Is there a gap in a qutrit chain with the move 11 ↔ 20?

Each site of an infinite chain has the states |0⟩, |1⟩, |2⟩, and H = Σhᵢ, where hᵢ acts on 2 consecutive sites as P₁ + P₂, with orthogonal projectors on
P₁: |11⟩ − 2|20⟩
P₂: the span of |10⟩, |21⟩
Bound Δ, the infimum of the positive spectrum over all finite defects and domain walls between zero-energy states.

All bounds are rounded outwards (lower ones down, upper ones up). The percentage width comes from the printed bounds.

The moves conserve the count N(1) + 2N(2). Up to period 3, the repeating patterns on which no term acts are 0 and 2.

Upper bounds. H maps a finite defect in such patterns only to other shapes and positions of it, and any positive level among these is at least Δ. A search of thousands of defects for low levels gave these examples:
- …000 11 222… and …000 20 222… form a closed class, which stays in place. On it 5H = [[1,−2], [−2,4]]. Here there is 1 zero mode, and the next level is 1.
- …222 000… and …222 11 000… form a closed class, which stays in place. On it 5H = [[4,−2], [−2,11]]. Here the lowest level is (15 − √65)/10 ≤ 0.6938.
- …000 2 000… and …000 11 000… form a closed class, which stays in place. On it 5H = [[4,−2], [−2,6]]. Here the lowest level is (5 − √5)/5 ≤ 0.552787.

On 3 sites, h₁+h₂ splits the strings on which it acts into connected classes:
010 (and 7 more with this spectrum): 1
011 020 (and 1 more with this spectrum): [[1,−2], [−2,4]]/5, eigenvalues 0, 1
110 200 (and 1 more with this spectrum): [[6,−2], [−2,4]]/5, characteristic polynomial 5x² − 10x + 4, eigenvalues (5 − √5)/5, (5 + √5)/5
111 120 201: [[2,−2,−2], [−2,4,0], [−2,0,4]]/5, eigenvalues 0, 4/5, 6/5
210: 2

A short certificate, checked exactly, is M = 0.5{h₁,h₂} + 0.5{h₂,h₃} + {h₁,h₃} + 0.16h₁ + 0.32h₂ + 0.16h₃ ≥ 0, with h² = h. The anticommutators have total weight 1 at each distance up to 2, as in H², and farther terms commute and have products ≥ 0. So the translates of M add up to at most H² − 0.36H, and Δ ≥ 0.36.

Lower bounds. Let εₘ be the least nonzero level of m consecutive terms with open ends. Terms more than 1 apart commute, so their products are ≥ 0, and ‖h‖ ≤ 1. Squaring the block and adding its translates, as Knabe did, then gives Δ ≥ (mεₘ − 1)/(m − 1). Gosset and Mozgunov's weights j(m + 1 − j) on the terms give (28/27)(ε₆ − 3/28) at m = 6. More flexibly, a semidefinite program makes Σᵢⱼhᵢhⱼ/(m − |i − j|) − γΣhᵢ/m + Y⊗1 − 1⊗Y ≥ 0 on the block, where Y acts on the excited states of m − 1 terms, within each class of strings that they connect. Over all translates Y cancels and only distant products are missing, so H² ≥ γH and Δ ≥ γ.
m | largest matrix | εₘ ≥ | in the class of | Knabe | Gosset–Mozgunov | unknowns in Y | γ | seconds
2 | 3 | 0.5527 | 110 | 0.1054 | 0.1054 | 3 | 0.367 | 0.04
3 | 5 | 0.5527 | 0110 | 0.329 | 0.350 | 20 | 0.5499 | 0.1
4 | 8 | 0.5527 | 00110 | 0.4036 | 0.419 | 91 | 0.552786 | 0.6
5 | 13 | 0.5527 | 000110 | 0.440 | 0.448 | – | not run | 0.2
6 | 21 | 0.5527 | 0000110 | 0.463 | 0.462 | – | not run | 0.4

What mattered at m = 4. Each version of that inequality is limited by a worst block state (uncertified), whose products at distance 0, 1, … add up to about the best γ, in units of its energy. With Y = 0 it has 18, 32, 32, 18% of its energy on successive terms (averaged over degenerate states), whereas Y forces equal shares.
version | % of its energy in the leading parts of h | products by distance | γ
Y = 0 | P₁: 50, P₂: 50 | 1.000, −0.596, ≈0, ≈0 | 0.4037
no products beyond distance 1 | P₁: 50, P₂: 50 | 1.000, −0.633 | 0.367
full | P₁: 50, P₂: 50 | 1.000, −0.447, ≈0, ≈0 | 0.552786

So 0.552786 ≤ Δ ≤ 0.552787, a width of under 0.001% of the upper bound.